Building the Kantorovich potential of three electrons on 8 sites of a triangular lattice

A finite lattice model has three electrons, at most one per site. Along two unit vectors at 60°, the sites are A (3,0), B (2,1), C (3,1), D (1,2), E (2,2), F (3,2), G (0,3), H (1,3):

     A
    B C
   D E F
  G H

The Coulomb pair energy 120/r is rounded to w = 120, 69, 60, 45, 40 at squared distances r² = 1, 3, 4, 7, 9. The mean occupations are ρ = A 0.4, B 0.5, C 0.2, D 0.6, E 0.3, F 0.1, G 0.6, H 0.3. A plan is a mixture of configurations (lists of occupied sites) with these means, and V is the least mean repulsion of any plan. No quantum state with these occupations has less.

The pair energies are
    B   C   D   E   F   G   H
A 120 120  60  69  60  40  45
B     120 120 120  69  60  69
C          69 120 120  45  60
D             120  60 120 120
E                 120  69 120
F                      45  69
G                         120

Given any potential u on the sites, call a configuration's repulsion minus its sum of u its net energy. If c is the lowest of the 56 net energies, averaging gives V ≥ c + Σ u_i ρ_i. Start from the Fermi–Amaldi potential, 2/3 of Σ_{j≠i} w_ij ρ_j, rounded: u = A 123, B 162, C 162, D 165, E 182, F 135, G 125, H 168. The lowest is BFH, with c = 207 − 162 − 135 − 168 = −258, so V ≥ −258 + 455.1 = 197.1.

If every lowest configuration has at most k electrons in a set S, but ρ(S) > k, raising u on S by δ gains δ(ρ(S) − k), until a fuller configuration ties. Each step scans many sets for an S with a large gain. It lists the configurations that are lowest, then one that ties with them soonest and its present net energy.
1. S = BDE has ρ = 1.4 but gets 1 from BFH. ADE has 2 there, at 249 − 123 − 165 − 182 = −221, so δ = 37. Now u = (123, 199, 162, 202, 219, 135, 125, 168), c = −295, V ≥ 211.9.
2. S = ABDGH has ρ = 2.4 but gets 2 from ADE, BFH. ADH has 3 there, at 225 − 123 − 202 − 168 = −268, so δ = 27. Now u = (150, 226, 162, 229, 219, 135, 152, 195), c = −349, V ≥ 222.7.
3. S = ABCDG has ρ = 2.3 but gets at most 2 from ADE, ADH, BFH. BCG has 3 there, at 225 − 226 − 162 − 152 = −315, so δ = 34. Now u = (184, 260, 196, 263, 219, 135, 186, 195), c = −417, V ≥ 232.9.
4. S = DFG has ρ = 1.3 but gets 1 from ADE, ADH, BCG. ADG has 2 there, at 220 − 184 − 263 − 186 = −413, so δ = 4. Now u = (184, 260, 196, 267, 219, 139, 190, 195), c = −421, V ≥ 234.1.
5. S = F has ρ = 0.1 but gets none from ADE, ADG, ADH, BCG. BDF has 1 there, at 249 − 260 − 267 − 139 = −417, so δ = 4. Now u = (184, 260, 196, 267, 219, 143, 190, 195), c = −421, V ≥ 234.5.
6. S = EFGH has ρ = 1.3 but gets 1 from ADE, ADG, ADH, BCG, BDF. BEG has 2 there, at 249 − 260 − 219 − 190 = −420, so δ = 1. Now u = (184, 260, 196, 267, 220, 144, 191, 196), c = −422, V ≥ 234.8.
7. S = CDEFGH has ρ = 2.1 but gets 2 from ADE, ADG, ADH, BCG, BDF, BEG. CDG has 3 there, at 234 − 196 − 267 − 191 = −420, so δ = 2. Now u = (184, 260, 198, 269, 222, 146, 193, 198), c = −426, V ≥ 235.

The lowest configurations can now be mixed into ρ, and such a plan attains the bound:
probability | configuration | repulsion | sum of u
0.3 | ADH | 60 + 45 + 120 = 225 | 651
0.3 | BEG | 120 + 60 + 69 = 249 | 675
0.1 | ADG | 60 + 40 + 120 = 220 | 646
0.1 | BCG | 120 + 60 + 45 = 225 | 651
0.1 | BDF | 120 + 69 + 60 = 249 | 675
0.1 | CDG | 69 + 45 + 120 = 234 | 660
Hence V = 0.3·225 + 0.3·249 + 0.1·220 + 0.1·225 + 0.1·249 + 0.1·234 = 235, which is 106.55 below the mean field, Σ_{i<j} w_ij ρ_i ρ_j = 341.55. Relative to that 106.55, the gap was 36% initially, 12% after step 2, 0.84% after step 4 and 0.19% after step 6.

An error in the potential leaves the bound valid, at this price:
change | a lowest configuration | change in c | change in Σ u_i ρ_i | loss
u_D + 5 | ADE | −5 | 3 | 2
u_D − 5 | BCG | 0 | −3 | 3
u_B + 5 | BCG | −5 | 2.5 | 2.5
u_B − 5 | ADE | 0 | −2.5 | 2.5
u_E + 5 | ADE | −5 | 1.5 | 3.5
u_E − 5 | ADG | 0 | −1.5 | 1.5
u_C + 5 | BCG | −5 | 1 | 4
u_C − 5 | ADE | 0 | −1 | 1